Spin conditions in density-matrix bounds: phosphaethene (H₂CPH) with C–P at 2 Å, (8e, 7o)

The model geometry is planar Cs, with these bond lengths in Å: C–P 1.67; C–H1 1.09; C–H2 1.09; P–H3 1.43. Angles: H1–C–P 119°, H2–C–P 125°, H3–P–C 97°. Dihedral: H1–C–P–H3 180°. From there C–P is set to 2 Å, the pieces moving rigidly. H is the Coulomb Hamiltonian of 8 electrons in the 7 natural orbitals of a CASSCF/cc-pVDZ solution, averaged equally over ³A′ and ¹A′, with 8 inner orbitals (7 a′, 1 a″) kept full. This finite model is defined by its integrals in double precision, and its lower bounds say nothing about the continuum.

Orbitals (Cs labels; main atomic weights):
1 (a′): on P; P 3s 81%
2 (a′): σ(P–H3); P 3p 55%, H3 1s 44%
3 (a′): σ(C–P); P 3p 45%, C 2p 38%
4 (a″): π(C–P); P 3p 54%, C 2p 45%
5 (a″): π*(C–P); C 2p 53%, P 3p 46%
6 (a′): σ*(C–P); P 3p 51%, C 2p 26%
7 (a′): σ*(P–H3); H3 1s 46%, P 3p 41%

The determinant Φ with occupations |2221100⟩ and unpaired spins up lies at −380.2506 hartree. E is H's lowest triplet eigenvalue, in millihartree (mEh) from there, and −E will be called the correlation energy. How much does each way of imposing the spin tighten the lower bound, and can the bounds order the triplet and the singlet of this H?

Energy bounds are rounded outwards (lower ones down, upper ones up). The gaps and percentages that follow come from the printed numbers.

⟨H⟩ is linear in the one- and two-electron density matrices (the moments), so its minimum under conditions that every state obeys is a lower bound, here certified in interval arithmetic. The minimizing moments are called the optimum. With annihilators a, occupations n = a†a and their total N, ⟨B†B⟩ ≥ 0 for any linear combination B of monomials aa (D), a†a† (Q) or a†a (G). For aaa (T1) or a†aa (T2), the three-electron terms cancel in ⟨B†B + BB†⟩ ≥ 0. T2′ is ⟨B†B + CC†⟩ ≥ 0, where C is of type a†aa and B adds single annihilators to it.

Full CI (290 ³A′ functions) gives a state Ψ with the leading weights |2221100⟩ 0.955, |2201120⟩ 0.016, |2021102⟩ 0.011, |2212010⟩ 0.0065, |2210210⟩ 0.0018, |2211110⟩ 0.0012 and occupations 1.993, 1.975, 1.955, 1.005, 0.995, 0.048, 0.029. Ψ proves E ≤ −41.461 and is numerically exact, so a lower bound's gap to that is its own slack. The lowest singlet (¹A′, led by |2222000⟩ 0.852, |2220200⟩ 0.096) is at most −100.500, the lowest quintet (⁵A′, led by |2211110⟩ 0.702, |2121110⟩ 0.146) is at most 246.1 and the lowest septet (⁷A′, led by |2111111⟩ 0.866, |1211111⟩ 0.095) is at most 630.2.

With only ⟨X(N − 8)⟩ = 0, for X = 1 or a†a, every spin is admitted, so the singlet caps the bound at −100.500. ⟨X(S_z − 1)⟩ = 0 admits every S ≥ 1. ⟨S²⟩ = 2 on spin-averaged moments admits mixtures, such as 2/3 singlet and 1/3 quintet (2/3×0 + 1/3×6 = 2). Those trial states give 2/3×(−100.500) + 1/3×246.1 ≈ 15.0, which is above E, so this mixture does no harm. One can also fix ⟨S²⟩ together with any S_z of the triplet. In the top component, S_z = 1, which is Ψ's and has 5 ↑ and 3 ↓ electrons, ⟨S₋S₊⟩ = 2 − 1×2 = 0, so ⟨XS₊⟩ = 0 as well.

Lower bounds on E, with gaps over the correlation energy (– was not run):
imposed | moments | DQG | DQG+T1 | DQG+T1+T2′ | seconds | ⟨S²⟩ at DQG
no spin | 365 | −112.8 (172%) | −105.8 (155%) | −101.0 (144%) | 0.2/0.3/2.4 | 0.03
S², averaged | 365 | −58.09 (40%) | −46.88 (13%) | −42.362 (2.2%) | 0.2/0.3/2.5 | 2.00
S_z = 1 alone | 923 | −45.49 (9.7%) | −42.821 (3.3%) | – | 0.9/1.7 | 2.00
S², S_z = 0 | 923 | −57.60 (39%) | −46.09 (11%) | – | 0.8/1.5 | 2.00
S², S_z = 1, S₊ | 923 | −45.33 (9.3%) | −42.785 (3.2%) | −41.490 (0.070%) | 0.9/1.9/12 | 2.00

The top component closes 77% of the averaged DQG gap. In a true triplet, the projection theorem gives that component's n↑, n↓ = n/2 ± 1/2 ⟨s·S⟩ for an orbital with occupation n and spin s. At the DQG optima (uncertified):
orbital | n↑, n↓ in Ψ | top component | averaged n | averaged ⟨s·S⟩ | implied n↑, n↓
1 | 0.997, 0.995 | 0.995, 0.992 | 1.982 | 0.000 | 0.991, 0.991
2 | 0.988, 0.987 | 0.986, 0.984 | 1.956 | 0.031 | 0.994, 0.963
3 | 0.982, 0.973 | 0.982, 0.970 | 1.931 | 0.029 | 0.980, 0.951
4 | 0.997, 0.009 | 0.996, 0.014 | 1.082 | 0.944 | 1.013, 0.069
5 | 0.991, 0.004 | 0.989, 0.005 | 0.931 | 0.951 | 0.941, −0.010
6 | 0.029, 0.019 | 0.034, 0.020 | 0.076 | 0.031 | 0.054, 0.023
7 | 0.016, 0.014 | 0.017, 0.015 | 0.042 | 0.015 | 0.029, 0.014
No triplet has n₄↑ = 1.013 or n₅↓ = −0.010.

Even in the top component, the DQG optimum violates T1, for example on orbitals 1 [on P], 2 [σ(P–H3)], 3 [σ(C–P)], 6 [σ*(C–P)] and 7 [σ*(P–H3)]. Take B₁ = a₇↓a₃↑a₂↓ and B₂ = a₆↓a₃↑a₁↓ (braces are anticommutators).
rounded mean of | Ψ | DQG
{B₁†, B₁} = n₂↓n₃↑n₇↓ + (1−n₂↓)(1−n₃↑)(1−n₇↓) = 1 − n₂↓ − n₃↑ − n₇↓ + n₂↓n₃↑ + n₂↓n₇↓ + n₃↑n₇↓ | 0.0017 | 0.0021
{B₂†, B₂} = n₁↓n₃↑n₆↓ + (1−n₁↓)(1−n₃↑)(1−n₆↓) | 0.0012 | −0.0002
{B₁†, B₂} = [n₃↑ + (1−n₃↑)]a†₂↓a†₇↓a₆↓a₁↓ = a†₂↓a†₇↓a₆↓a₁↓ | 0.0004 | 0.0016
The last column's −0.0002 for B₂ is already impossible, and the cross term makes it worse. For B = B₁ − B₂, ⟨B†B + BB†⟩ = 0.0021 − 0.0002 − 2×0.0016 = −0.0013, against 0.0021 in Ψ. Alone, this 2×2 block gives E ≥ −45.31, closing 0.5% of the gap.

There too, the DQG optimum violates T2, for example on orbitals 4 [π(C–P)], 5 [π*(C–P)] and 7 [σ*(P–H3)]. Take B₁ = a†₇↑a₅↓a₅↑ and B₂ = a†₇↑a₅↓a₄↑.
rounded mean of | Ψ | DQG
{B₁†, B₁} = n₅↑n₅↓(1−n₇↑) + (1−n₅↑)(1−n₅↓)n₇↑ = n₇↑ + n₅↑n₅↓ − n₅↑n₇↑ − n₅↓n₇↑ | 0.0030 | 0.0028
{B₂†, B₂} = n₄↑n₅↓(1−n₇↑) + (1−n₄↑)(1−n₅↓)n₇↑ | 0.0013 | 0.0005
{B₁†, B₂} = [n₅↓(1−n₇↑) − (1−n₅↓)n₇↑]a†₅↑a₄↑ = (n₅↓ − n₇↑)a†₅↑a₄↑ | −0.0014 | −0.0020
In the last column the cross term's size exceeds the Cauchy–Schwarz limit √(0.0028×0.0005) = 0.0012. For B = B₁ + 2B₂, ⟨B†B + BB†⟩ = 0.0028 + 4×0.0005 − 4×0.0020 = −0.0032, against 0.0026 in Ψ. Alone, this 2×2 block gains next to nothing.

With averaged moments, the DQG optimum violates T1, for example on orbitals 2 [σ(P–H3)], 5 [π*(C–P)] and 7 [σ*(P–H3)]. Take B₁ = a₇↑a₅↑a₂↓ and B₂ = a₇↑a₅↓a₂↑.
rounded mean of | averaged Ψ | DQG
{B₁†, B₁} = n₂↓n₅↑n₇↑ + (1−n₂↓)(1−n₅↑)(1−n₇↑) = 1 − n₂↓ − n₅↑ − n₇↑ + n₂↓n₅↑ + n₂↓n₇↑ + n₅↑n₇↑ | 0.002 | 0.002
{B₂†, B₂} = n₂↑n₅↓n₇↑ + (1−n₂↑)(1−n₅↓)(1−n₇↑) | 0.002 | −0.001
{B₁†, B₂} = [n₇↑ + (1−n₇↑)]a†₂↓a†₅↑a₅↓a₂↑ = a†₂↓a†₅↑a₅↓a₂↑ | 0.000 | 0.007
The last column's −0.001 for B₂ is already impossible, and the cross term makes it worse. For B = B₁ − B₂, ⟨B†B + BB†⟩ = 0.002 − 0.001 − 2×0.007 = −0.013, against 0.004 in the averaged Ψ.

The singlet is bounded with averaged moments and ⟨S²⟩ = 0. With the top component's bounds and the two trial energies, that encloses its height above the triplet.
conditions | singlet ≥ | at least | at most
DQG | −111.64 | −111.64 − (−41.461) = −70.179 | −100.500 − (−45.33) = −55.170
DQG+T1 | −105.16 | −105.16 − (−41.461) = −63.699 | −100.500 − (−42.785) = −57.715
DQG+T1+T2′ | −100.951 | −100.951 − (−41.461) = −59.490 | −100.500 − (−41.490) = −59.010
DQG proves that the singlet is the lower of the two in these orbitals, and the last rung pins the splitting to a width of 0.480, or 0.81% of the trial energies' difference.